The band edge of a layered potential

(a) A particle on the line has H = −d²/dx² + V (ħ²/2m = 1). V is periodic, and each period has layers of widths w = (1/4, 1/4, 1/4, 1/2) and heights h = (0, 4, 0, 16). Enclose the bottom E₀ of the spectrum.
(b) As in (a), with h = (0, 4, 3, 16).
(c) As in (a), with h = (0, 4, 8, 16).

Bounds are rounded outwards (lower ones down, upper ones up), the free gap is rounded down, and the rank-one test's sum is rounded up. Percentages come from the rounded numbers as printed.

(a) The bottom belongs to a periodic function, and H ≥ V + W′ − W² for any W. The mean of V is μ = (1 + 8)/(5/4) = 36/5, an upper bound. With W′ = μ − V, W passes the interfaces at 0, 9/5, 13/5, 22/5, 0 plus a constant, so centring it gives E₀ ≥ 36/5 − (11/5)² = 59/25 = 2.36.

On one period −d²/dx² ≥ Δ(1 − |1⟩⟨1|), with Δ ≤ 4π²/(Σw)², the free gap, and |1⟩ the normalized constant. By Cauchy–Schwarz, H ≥ E if E < Δ and Σw/(h + Δ − E) ≤ Σw/Δ. Here 64π²/25 > 25 = Δ, and E = 21/4 passes the rank-one test: 1/79 + 1/95 + 1/79 + 2/143 ≤ 0.04983 ≤ 1/20. So E₀ ≥ 21/4 = 5.25.

For an upper bound let g be periodic with mean zero and g″ = V − μ, so that ∫Vg = −∫g′². At depth t in each layer, the first-order correction is
  g = −3/40 + 11t/5 − 18t²/5: ∫g′² = 49/100, ∫g² = 593/96000
  g = 1/4 + 2t/5 − 8t²/5: ∫g′² = 1/75, ∫g² = 427/24000
  g = 1/4 − 2t/5 − 18t²/5: ∫g′² = 49/100, ∫g² = 593/96000
  g = −3/40 − 11t/5 + 22t²/5: ∫g′² = 121/150, ∫g² = 1763/48000
In all ∫g′² = 9/5, ∫g² = 107/1600 and ∫(V − μ)g² = 133/750. So 1 + (4/5)g gives E₀ ≤ 36/5 + (−216/125 + 1064/9375)/(5/4 + 107/2500) = 9016/1515 < 5.952.

So 5.250 ≤ E₀ ≤ 5.952, a gap of 56% of the depth below V's mean (1.26). Numerically (uncertified) E₀ ≈ 5.9412. On the same scale the lower bounds 2.360 and 5.250 miss it by 284% and 55%, and the upper bounds 7.200 and 5.952 by 100% and 0.86%.

(b) The mean of V is μ = (1 + 3/4 + 8)/(5/4) = 39/5, an upper bound. With W′ = μ − V, W passes the interfaces at 0, 39/20, 29/10, 41/10, 0 plus a constant, so centring it gives E₀ ≥ 39/5 − (41/20)² = 1439/400 > 3.597.

Here 64π²/25 > 25 = Δ, and E = 49/8 passes the rank-one test: 2/151 + 2/183 + 2/175 + 4/279 ≤ 0.04994 ≤ 1/20. So E₀ ≥ 49/8 = 6.125.

At depth t in each layer, the first-order correction is
  g = −3/80 + 11t/5 − 39t²/10: ∫g′² = 727/1600, ∫g² = 12503/1536000
  g = 43/160 + t/4 − 19t²/10: ∫g′² = 151/4800, ∫g² = 26173/1536000
  g = 17/80 − 7t/10 − 12t²/5: ∫g′² = 181/400, ∫g² = 1397/384000
  g = −9/80 − 19t/10 + 41t²/10: ∫g′² = 427/600, ∫g² = 6407/192000
In all ∫g′² = 33/20, ∫g² = 199/3200 and ∫(V − μ)g² = 12281/96000. So 1 + (5/6)g gives E₀ ≤ 39/5 + (−77/48 + 12281/138240)/(5/4 + 199/4608) < 6.629.

So 6.125 ≤ E₀ ≤ 6.629, a gap of 43% of the depth below V's mean (1.18). Numerically (uncertified) E₀ ≈ 6.6201. On the same scale the lower bounds 3.597 and 6.125 miss it by 256% and 42%, and the upper bounds 7.800 and 6.629 by 100% and 0.75%.

(c) The mean of V is μ = (1 + 2 + 8)/(5/4) = 44/5, an upper bound. With W′ = μ − V, W passes the interfaces at 0, 11/5, 17/5, 18/5, 0 plus a constant, so centring it gives E₀ ≥ 44/5 − (9/5)² = 139/25 = 5.56.

Here 64π²/25 > 25 = Δ, and E = 43/6 passes the rank-one test: 3/214 + 3/262 + 3/310 + 3/203 ≤ 0.049925 ≤ 1/20. So E₀ ≥ 43/6 > 7.166.

At depth t in each layer, the first-order correction is
  g = 1/40 + 11t/5 − 22t²/5: ∫g′² = 121/300, ∫g² = 401/32000
  g = 3/10 − 12t²/5: ∫g′² = 3/25, ∫g² = 129/8000
  g = 3/20 − 6t/5 − 2t²/5: ∫g′² = 127/300, ∫g² = 71/32000
  g = −7/40 − 7t/5 + 18t²/5: ∫g′² = 31/50, ∫g² = 1403/48000
In all ∫g′² = 47/30, ∫g² = 577/9600 and ∫(V − μ)g² = 21/1000. So 1 + g gives E₀ ≤ 44/5 + (−47/30 + 21/1000)/(5/4 + 577/9600) < 7.621.

So 7.166 ≤ E₀ ≤ 7.621, a gap of 38% of the depth below V's mean (1.19). Numerically (uncertified) E₀ ≈ 7.6072. On the same scale the lower bounds 5.560 and 7.166 miss it by 172% and 37%, and the upper bounds 8.800 and 7.621 by 100% and 1.2%.